Heat-bath dynamics of the 5-state Potts chain

Each site of an infinite chain has one of the colours a, b, c, d, e. A configuration's weight has a factor 6 for each pair of equal neighbours and 2 for each a. At rate 1 each site is redrawn given all the others. Bound the generator's gap Δ in equilibrium.

All bounds are rounded outwards (lower ones down, upper ones up). The percentage width comes from the printed bounds, as does the percentage after “at least”, which is rounded down.

Minus the generator is H = Σhᵢ, with projectors hᵢ = 1 − (conditional average over site i). In each context, with a dot for that site, the odds of a:b:c:d:e are
72:1:1:1:1 in a·a
12:6:1:1:1 in a·b b·a
12:1:6:1:1 in a·c c·a
12:1:1:6:1 in a·d d·a
12:1:1:1:6 in a·e e·a
2:36:1:1:1 in b·b
2:6:6:1:1 in b·c c·b
2:6:1:6:1 in b·d d·b
2:6:1:1:6 in b·e e·b
2:1:36:1:1 in c·c
2:1:6:6:1 in c·d d·c
2:1:6:1:6 in c·e e·c
2:1:1:36:1 in d·d
2:1:1:6:6 in d·e e·d
2:1:1:1:36 in e·e

Path coupling gives Δ ≥ κ if a one-site difference between two copies always heals faster, by κ, than it spreads. The difference heals at rate 1, and spreads at the total variation by which it shifts a neighbour's law. When the site beyond is a, b, c, d, e, that is:
difference | either side | worst total
a/b | 50/133, 170/287, 25/56, 25/56, 25/56 | 340/287
a/c | 50/133, 25/56, 170/287, 25/56, 25/56 | 340/287
a/d | 50/133, 25/56, 25/56, 170/287, 25/56 | 340/287
a/e | 50/133, 25/56, 25/56, 25/56, 170/287 | 340/287
b/c | 5/21, 165/328, 165/328, 5/16, 5/16 | 165/164
b/d | 5/21, 165/328, 5/16, 165/328, 5/16 | 165/164
b/e | 5/21, 165/328, 5/16, 5/16, 165/328 | 165/164
c/d | 5/21, 5/16, 165/328, 165/328, 5/16 | 165/164
c/e | 5/21, 5/16, 165/328, 5/16, 165/328 | 165/164
d/e | 5/21, 5/16, 5/16, 165/328, 165/328 | 165/164
So κ = 1 − 340/287 = −53/287, which fails.

H² is H plus anticommutators, and only nearby ones can be negative. They obey {hᵢ,hⱼ} ≥ −c(hᵢ + hⱼ), with c the largest canonical correlation below 1 between the two sites, given the rest. The leading cases, one for each nonzero value:
context | joint weights | c²
a··a | [[864,12,12,12,12], [12,6,1,1,1], [12,1,6,1,1], [12,1,1,6,1], [12,1,1,1,6]] | (441x − 25)³(17689x − 2500) = 0, x = 0.1413
a··b | [[144,72,12,12,12], [2,36,1,1,1], [2,6,6,1,1], [2,6,1,6,1], [2,6,1,1,6]] | 0.1847
b··b | [[24,12,2,2,2], [12,216,6,6,6], [2,6,6,1,1], [2,6,1,6,1], [2,6,1,1,6]] | (256x − 25)²(329476x² − 153525x + 15625) = 0, x = 0.3158
b··c | [[24,2,12,2,2], [12,36,36,6,6], [2,1,36,1,1], [2,1,6,6,1], [2,1,6,1,6]] | 0.2272
So c ≤ 0.562: H² ≥ (1 − 2c)H has coefficient −0.124 and fails.

The transfer matrix on a, b, c, d, e is [[12,1,1,1,1], [2,6,1,1,1], [2,1,6,1,1], [2,1,1,6,1], [2,1,1,1,6]]. From (x − 5)³(x² − 21x + 100) = 0 its top eigenvalue is (21 + √41)/2, with left vector (1, 0.2127, 0.2127, 0.2127, 0.2127) and right (1, 0.4254, 0.4254, 0.4254, 0.4254). Unrounded, these give P(a) = 0.734, P(b) = 0.0664, P(c) = 0.0664, P(d) = 0.0664, P(e) = 0.0664, which add up to 1 before rounding.

Upper bounds. A test function Σₓe^(ikx)uₓ gives Δ ≤ f/S, its Dirichlet form over its variance, per site. Below, [w] is 1 where the string w occurs and 0 elsewhere. S is the Fourier sum of the covariances at all distances, and both come from unrounded values. The best few distinct bounds from each length of string, with k the best multiple of π/2 or π/3 for each u:
u | mean | covariance at distance 0, 1, … | k | S | f | Δ ≤
[a] | 0.734 | 0.195, 0.104, 0.0554 | 0 | 0.6399 | 0.1082 | 0.170
[b] | 0.0664 | 0.0620, 0.0247, 0.0101 | 0 | 0.147 | 0.0440 | 0.300
[a] − [b] | 0.668 | 0.355, 0.181, 0.0931 | 0 | 1.107 | 0.2064 | 0.187
[b] − [c] | 0 | 0.133, 0.0485, 0.0177 | 0 | 0.286 | 0.0994 | 0.348
[aa] | 0.643 | 0.230, 0.150, 0.0797 | 0 | 0.870 | 0.187 | 0.215
[bb] | 0.0291 | 0.0282, 0.0119, 0.00473 | 0 | 0.06834 | 0.02844 | 0.417
Optimizing u on 2, 3, 4 sites (20, 100, 500 parameters, 2 s) gives Δ ≤ 0.169, 0.167, 0.166 at k = 0.

Lower bounds. Let εₘ be the least nonzero level of m consecutive terms with the worst fixed boundary. Terms more than 1 apart commute, so their products are ≥ 0, and ‖h‖ ≤ 1. Squaring the block and adding its translates, as Knabe did, then gives Δ ≥ (mεₘ − 1)/(m − 1), which no length below makes positive. A semidefinite program also finds a γ for which H² − γH splits into positive m-term pieces and positive distant products, so Δ ≥ γ.
m | largest matrix | εₘ ≥ | that boundary | unknowns in the program | γ | seconds
2 | 25 | 0.4380 | b…b | 250 | 0.0696 | 0.2
3 | 125 | 0.2792 | b…b | 7500 | 0.125 | 90

So 0.125 ≤ Δ ≤ 0.166, a width of 25% of the upper bound. The level ε₃ exceeds Δ by at least 68%.